Onsager's lower bound for Th⁷⁺

The thorium ion Th⁷⁺ has 83 electrons and a fixed nucleus, with H = Σᵢ(−½∇ᵢ² − 90/rᵢ) + W (continuum, nonrelativistic, atomic units), where W sums 1/rᵢⱼ over 3403 pairs. Bound its lowest energy E by replacing W with a one-electron potential.

Bounds are rounded outwards (lower ones down, upper ones up). Gaps and percentages come from the printed numbers.

The Hartree–Fock determinant [Xe] 4f¹⁴ 5d¹⁰ 6s² 6p³ ⁴S° gives E ≤ −24349. Its repulsion, 8829, is a spherical Hartree energy of 9242 less X = 413 for exchange and self-interaction. Dropping W leaves hydrogenic shells with 2, 8, 18, 32 and 23 electrons, so E ≥ −90²(2/2 + 8/8 + 18/18 + 32/32 + 23/50) = −36126.

Smear each electron into a unit cloud ∝ exp(−|x − xᵢ|²/s²). By Newton's theorem two clouds repel by at most 1/rᵢⱼ, and the 83 clouds minus any screening charge σ have positive Coulomb energy, a square that we drop. If σ is a sum of Gaussians with charges q and radii a,

W ≥ Σᵢu(rᵢ) − D,  u(r) = Σq erf(r/√(a² + s²))/r − 1/(√(2π)s),  D = ΣΣqq′/√(π(a² + a′²)).

The electrons are now independent, so E is at least the sum of the 83 lowest levels of −½∇² − 90/r + u, less D. One Gaussian, with q = 64, a = 0.21 and s = 0.058, makes u = 64 erf(r/√0.047464)/r − 1/(0.058√(2π)) and D = 64²/(0.21√(2π)) ≤ 7781.28. Sturm counts bound the levels from below, per electron: 1s² −3726.27, 2s² −699.49, 2p⁶ −696.26, 3s² −177.26, 3p⁶ −171.56, 3d¹⁰ −159.33, 4s² −57.90, 4p⁶ −53.75, 4d¹⁰ −44.92, 5s² −32.77, 5p⁶ −31.08, 4f¹⁴ −30.85, 5d¹⁰ −27.72, 6s² −22.67, 5f³ −22.44, so E ≥ −17967.54 − 7781.28 ≥ −25749.

Mean radii run from 0.017 to 1.8, so let each electron take, at each r, the allowed s that makes u largest. Each row refits the parameters (the first four rows start from the later ones), and its gap is measured from −24349.

Gaussians in σ | total charge | allowed widths | E ≥ | gap | gap/X | seconds
1 | 64 | 0.058 | −25749 | 1400 | 3.39 | 0.7
5 | 82.29 | 0.045 | −25215 | 866 | 2.10 | 0.7
4 | 82.4 | 0.027, 0.095 | −24912 | 563 | 1.36 | 0.9
5 | 82.7 | 0.02, 0.048, 0.13 | −24836 | 487 | 1.18 | 1
1 | 63.6 | all | −25494 | 1145 | 2.77 | 0.5
2 | 75.5 | all | −24843 | 494 | 1.20 | 0.7
3 | 80.2 | all | −24768 | 419 | 1.01 | 2
4 | 81.9 | all | −24752 | 403 | 0.976 | 3
5 | 82.2 | all | −24750 | 401 | 0.971 | 4

Of the first row's gap, more Gaussians alone remove 38%, free widths alone 18%, and both 71%.

With the single width 0.045, (q, a) = (0.99, 0.042), (5.6, 0.06), (15, 0.11), (35.4, 0.29), (25.3, 0.83) gives D ≤ 8758.74 and, per electron, the lower bounds 1s² −3647.35, 2s² −647.83, 2p⁶ −637.50, 3s² −166.36, 3p⁶ −157.87, 3d¹⁰ −138.59, 4s² −48.31, 4p⁶ −44.06, 4d¹⁰ −35.28, 4f¹⁴ −22.58, 5s² −18.90, 5p⁶ −17.26, 5d¹⁰ −14.27, 6s² −12.31, 6p³ −11.85, so E ≥ −16455.33 − 8758.74 ≥ −25215.

The last row's (q, a) = (1.9, 0.017), (6.4, 0.05), (15.2, 0.12), (34.3, 0.3), (24.4, 0.83) gives D ≤ 9127.24 (the unrounded sum of self-energies near 84.7, 327, 768, 1565, 286 and cross terms near 260, 269, 245, 63.0, 844, 814, 212, 1821, 499, 1070). At a few radii, with one term for each Gaussian and the smeared electron's self-energy last, adding the terms as rounded:

r | best s | u(r) | screened charge 90 − ru
0.01 | 0.012 | 96 + 139 + 142 + 129 + 33 − 33 = 506 | 84.9
0.03 | 0.017 | 58 + 123 + 139 + 128 + 33 − 23 = 458 | 76.3
0.1 | 0.036 | 19.0 + 62.6 + 112.6 + 123.6 + 33.0 − 11.1 = 339.7 | 56.0
0.3 | 0.086 | 6.3 + 21.3 + 50.5 + 94.4 + 31.6 − 4.6 = 199.5 | 30.2
1 | 0.31 | 1.90 + 6.40 + 15.20 + 34.26 + 21.71 − 1.29 = 78.18 | 11.8
3 | 1.2 | 0.63 + 2.13 + 5.06 + 11.43 + 8.10 − 0.33 = 27.02 | 8.9

Its lowest levels, beside those of the bare nucleus:

subshell | electrons | −90²/2n² | level ≥ | running sum
1s | 2 | −4050 | −3560.76 | −7121.52
2s | 2 | −1013 | −623.01 | −8367.54
2p | 6 | −1013 | −604.35 | −11993.64
3s | 2 | −450 | −160.28 | −12314.20
3p | 6 | −450 | −150.80 | −13219.00
3d | 10 | −450 | −132.60 | −14545.00
4s | 2 | −253 | −43.44 | −14631.88
4p | 6 | −253 | −39.00 | −14865.88
4d | 10 | −253 | −30.58 | −15171.68
4f | 14 | −253 | −18.86 | −15435.72
5s | 2 | −162 | −12.45 | −15460.62
5p | 6 | −162 | −10.70 | −15524.82
5d | 10 | −162 | −7.59 | −15600.72
6s | 2 | −113 | −4.61 | −15609.94
6p | 3 | −113 | −4.03 | −15622.03

So E ≥ −15622.03 − 9127.24 ≥ −24750, and the gap of 401 is 1.6% of the upper bound's size and 4.5% of the repulsion. Deleting each Gaussian in turn, without refitting, costs 94, 471, 1214, 2195 and 353.

Evaluating each step in the determinant splits the gap (uncertified):

source | first row | last row
smearing | 574 | 174
square: clouds about their mean | 319 | 222
square: that mean minus σ | 404 | 1
the rest: orbital relaxation, mesh and rounding | 103 | 4

The hole energy, u minus the potential of σ, stands in for exchange. Per electron:

orbital | ⟨r⟩ | s there | exchange | hole energy | ratio
1s | 0.017 | 0.013 | −31.7 | −48.0 | 1.5
2s | 0.070 | 0.028 | −13.2 | −22.9 | 1.7
2p | 0.059 | 0.025 | −13.2 | −25.4 | 1.9
3s | 0.18 | 0.056 | −6.80 | −12.3 | 1.8
3p | 0.17 | 0.054 | −6.66 | −13.0 | 2.0
3d | 0.14 | 0.046 | −6.52 | −13.7 | 2.1
4s | 0.38 | 0.11 | −3.68 | −6.64 | 1.8
4p | 0.38 | 0.11 | −3.53 | −6.72 | 1.9
4d | 0.37 | 0.10 | −3.25 | −6.70 | 2.1
4f | 0.36 | 0.10 | −2.81 | −6.53 | 2.3
5s | 0.78 | 0.24 | −1.60 | −3.07 | 1.9
5p | 0.82 | 0.25 | −1.45 | −2.95 | 2.0
5d | 0.91 | 0.28 | −1.12 | −2.64 | 2.4
6s | 1.6 | 0.55 | −0.514 | −1.27 | 2.5
6p | 1.8 | 0.64 | −0.495 | −1.16 | 2.3

Summed over the determinant's electrons, hole energies overshoot exchange by 33, 93, 121, 112, 27 and 3.5 in shells n = 1, 2, 3, 4, 5 and 6. The gap is 112 times the 6p orbital's binding energy, 3.58, far too coarse for ionization energies.